Lower bounds from spin-reflection positivity for a ring of 9 sites in the attractive Hubbard model

The nine sites have one orbital each, and the nine bonds are 1–2–…–9 and 1–9. The Hamiltonian is H = −t Σ hᵢⱼ + U Σ nᵢ↑nᵢ↓, where hᵢⱼ = Σσ (c†ᵢσ cⱼσ + h.c.) hops along a bond. Here t = 1 and U = −4, so energies are in units of t.

E(N) is the lowest energy of this finite lattice model with N electrons. We certify E(4) and its even neighbours.

Bounds are rounded outwards (lower ones down, upper ones up), unless marked ≈. Differences and percentages come from the printed numbers.

Every multiplet of 4 electrons has a state with two of each spin. Its amplitudes form a 36×36 matrix W, indexed by the up and down occupations a and b. H acts as L(W) = TW + WT + D∘W, where T is the one-body operator for two spinless fermions, ∘ multiplies entries and D(a, b) = −4a·b. So D is minus a Gram matrix.

Replacing a Hermitian W by |W| can't raise that term and changes no other, so some lowest state has W₀ ⪰ 0 (Lieb). If W ≻ 0 and L(W) ⪰ eW, then E(4) tr(W₀W) = tr(W₀L(W)) ≥ e tr(W₀W). This matrix form of Barta's bound needs only 36×36 factorizations for 1,296 amplitudes. The one-electron levels are −2, −1.532 (twice), −0.347 (twice), 1 (twice) and 1.879 (twice). W = 1 has L(W) = 2T − 8, so the lowest two give e ≈ 2×(−3.532) − 8 = −15.064. The best determinant found gives −10.07092 and a converged Lanczos vector −11.18269. Errors below are measured from the latter, as shares of the correlation energy between the two, 1.11177.

The matrix exp(−βT) is a number-projected BCS state, and multiplying its entries by exp(−gD), a Gutzwiller factor, keeps it positive. With tr W² = 1 and δ = 10⁻⁷ added to the diagonal, the largest e and the Rayleigh quotient bracket E(4) (a dash is below −100):

β | g = 0 | g = 0.05 | g = 0.1 | g = 0.2 | g = 0.3
0.3 | [−12.3, −10.65] | [−12.6, −10.41] | [−12.9, −10.1] | [−13.5, −9.5] | [−14.0, −9.1]
0.5 | [−18.5, −10.96] | [−11.66, −10.95] | [−12.03, −10.79] | [−12.8, −10.26] | [−13.4, −9.6]
0.7 | [−39, −10.80] | [−17.2, −11.03] | [−11.48, −11.05] | [−12.3, −10.67] | [−12.9, −10.0]
1.5 | [–, −9.9] | [−35, −10.54] | [−17.8, −10.92] | [−12.3, −11.085] | [−12.13, −10.67]
3 | [–, −9.5] | [−41, −10.1] | [−23, −10.58] | [−16.3, −10.99] | [−14.4, −10.76]
10 | [–, −9.2] | [−49, −9.8] | [−29, −10.39] | [−18.3, −10.89] | [−15.2, −10.74]

The best lower bound here, at β = 0.7 and g = 0.1, errs by 27%, and the best upper bound, at β = 1.5 and g = 0.2, by 8.8%. Lanczos vectors grown from W = 1 needn't be positive, so δ is tuned for their lower bounds.

steps | least eigenvalue of W | δ | E(4) ≥ | error | E(4) ≤ | error
4 | 0.003 | 0.1 | −11.90 | 65% | −11.046 | 12%
8 | 0.01 | 0.03 | −11.45 | 24% | −11.1753 | 0.66%
12 | 0.01 | 0.001 | −11.199 | 1.5% | −11.18267 | 0.0018%

After 20 Lanczos steps, W's eigenvalues begin 0.549, 0.549, 0.281, 0.209 and 0.209. With δ = 10⁻⁷ it proves −11.18270 ≤ E(4) ≤ −11.18269, in <0.01 s. Other sectors go the same way.

N | size of W | free electrons | E(N) ≥ | E(N) ≤ | E(N) − E(N − 2)
2 | 9 | −4.000 | −5.6589 | −5.6588 | –
4 | 36 | −7.064 | −11.1827 | −11.1826 | [−5.5239, −5.5237]
6 | 84 | −10.128 | −16.4558 | −16.4557 | [−5.2732, −5.2730]
8 | 126 | −10.822 | −21.0922 | −21.0921 | [−4.6365, −4.6363]

So at N = 4 the next pair costs 0.2505 to 0.2509 more than the last, against 0.000 for free electrons.